The lowest band of a two-dimensional electron in a reversing magnetic field

H = −∂²/∂x² + (−i∂/∂y − A(x))² acts in the continuum plane. The field B = A′ is 1 for x < 0, 0.5 for 0 < x < 0.5, −1 for 0.5 < x < 1.5 and 1 for x > 1.5, and A(0) = 0. Enclose E, the bottom of the spectrum.

Bounds are rounded outwards (lower ones down, upper ones up), and the least values of G and the parabolas' minima are rounded down. Gaps come from the printed numbers.

Here A = x, ½x, −x + 0.75 and x − 2.25 in turn. For ψ = e^(iky)f(x), the potential for f is (A − k)², with lowest level E(k). The commutator of the two velocities gives H ≥ B ≥ −1. Keeping some kinetic energy, H ≥ −0.7975∂²/∂x² + 0.45B, a potential with steps 0.45, 0.225, −0.45 and 0.45 whose spectrum starts above 0.234.

From above, take f = 8 + 2x − x² on −2 < x < 4, and 0 elsewhere.
x | ∫f² | ∫f′² | ∫Af² | ∫A²f²
−2 to 0 | 272/5 | 104/3 | −464/15 | 2816/105
0 to 0.5 | 5671/160 | 7/6 | 5839/1280 | 13809/17920
0.5 to 1.5 | 6361/80 | 1/3 | −6361/320 | 103011/8960
1.5 to 4 | 2875/32 | 215/6 | −125/192 | 264625/10752
The best k is ⟨A⟩ ≈ −0.1809, with energy 0.2778 + 0.2457 − 0.0327, so E ≤ 0.491.

At k = −0.2, for any continuous F, expanding ∫(f′ + Ff)² ≥ 0 bounds E(k) by the least of G = F′ − F² + (A + 0.2)².
x | F | G | least
below −1 | −0.14 + 0.9x | 0.9204 + 0.652x + 0.19x² | 0.361
−1 to −0.75 | −0.24 + 0.8x | 0.7824 + 0.784x + 0.36x² | 0.358
−0.75 to −0.5 | −0.27 + 0.76x | 0.7271 + 0.8104x + 0.4224x² | 0.356
−0.5 to −0.25 | −0.31 + 0.68x | 0.6239 + 0.8216x + 0.5376x² | 0.347
−0.25 to 0 | −0.33 + 0.6x | 0.5311 + 0.796x + 0.64x² | 0.372
0 to 0.25 | −0.33 + 0.44x | 0.3711 + 0.4904x + 0.0564x² | 0.371
0.25 to 0.5 | −0.3 + 0.32x | 0.27 + 0.392x + 0.1476x² | 0.377
0.5 to 0.75 | −0.3 + 0.32x | 1.1325 − 1.708x + 0.8976x² | 0.356
0.75 to 1 | −0.33 + 0.36x | 1.1536 − 1.6624x + 0.8704x² | 0.359
1 to 1.25 | −0.33 + 0.36x | 1.1536 − 1.6624x + 0.8704x² | 0.361
1.25 to 1.5 | −0.23 + 0.28x | 1.1296 − 1.7712x + 0.9216x² | 0.355
1.5 to 1.75 | −0.35 + 0.36x | 4.44 − 3.848x + 0.8704x² | 0.371
1.75 to 2 | −0.63 + 0.52x | 4.3256 − 3.4448x + 0.7296x² | 0.354
2 to 2.25 | −0.87 + 0.64x | 4.0856 − 2.9864x + 0.5904x² | 0.355
2.25 to 2.5 | −1.05 + 0.72x | 3.82 − 2.588x + 0.4816x² | 0.360
2.5 to 2.75 | −1.05 + 0.72x | 3.82 − 2.588x + 0.4816x² | 0.343
2.75 to 3 | −1.05 + 0.72x | 3.82 − 2.588x + 0.4816x² | 0.345
above 3 | −1.59 + 0.9x | 2.5744 − 1.238x + 0.19x² | 0.557
So E(−0.2) ≥ 0.343, against an uncertified estimate of 0.420.

Outside −3.25 ≤ k ≤ 2.75, |A − k| ≥ 2.5 for 0 ≤ x ≤ 1.5. Any zero of A − k then has 2.5 magnetic lengths of uniform field on each side. Cut out with Neumann ends, that oscillator starts above 0.98|B|, and the potential is higher everywhere else, so E(k) ≥ 0.98. In between, E(k) − k² is a minimum of functions linear in k, so it's concave and lies above its chords. Fine step potentials bound E(k) at each node:
k | E(k) ≥ | parabola below E back to the last node (rounded) | its minimum
−3.25 | 0.999 | – | –
−2.4 | 0.999 | k² + 5.6500k + 8.7990 | 0.818 at −2.83
−1.5 | 0.977 | k² + 3.8756k + 4.5403 | 0.785 at −1.94
−0.6 | 0.534 | k² + 1.6078k + 1.1387 | 0.492 at −0.80
−0.3 | 0.426 | k² + 0.5400k + 0.4980 | 0.426 at −0.3
−0.2 | 0.420 | k² + 0.4400k + 0.4680 | 0.419 at −0.22
0 | 0.452 | k² + 0.3600k + 0.4520 | 0.419 at −0.18
0.4 | 0.676 | k² + 0.1600k + 0.4520 | 0.452 at 0
1.3 | 0.993 | k² − 1.3478k + 1.0551 | 0.600 at 0.67
2.75 | 0.999 | k² − 4.0459k + 4.5626 | 0.470 at 2.02
The weakest stretch, −0.3 to −0.2, gives E ≥ 0.419.

Finite elements at k = −0.206 give E ≤ 0.420068. Adding nodes where the bound is weakest, with each E(k) bounded to five places:
nodes | weakest k | lower | gap/max abs(B) | seconds
2 | −0.25 | −8.1 | 8.5 | 1
4 | 1.28 | −1.2 | 1.6 | 2
7 | 0.44 | 0.25 | 0.17 | 2
11 | −0.22 | 0.41978 | 2.9e-4 | 4
12 | −0.21 | 0.420003 | 6.5e-5 | 4
With 12 nodes, the parabolas stay above the unrounded upper bound outside [−0.22, −0.16], so any minimizing k lies there.

At k = −0.206, ⟨x⟩ ≈ 0.91, ⟨(A − k)²⟩ ≈ 0.175 and E″ ≈ 1.5, and the regions hold 0.2010, 0.1551, 0.3495 and 0.2944 of the state (uncertified). The band dips at least 0.579 below the bulk Landau level 1.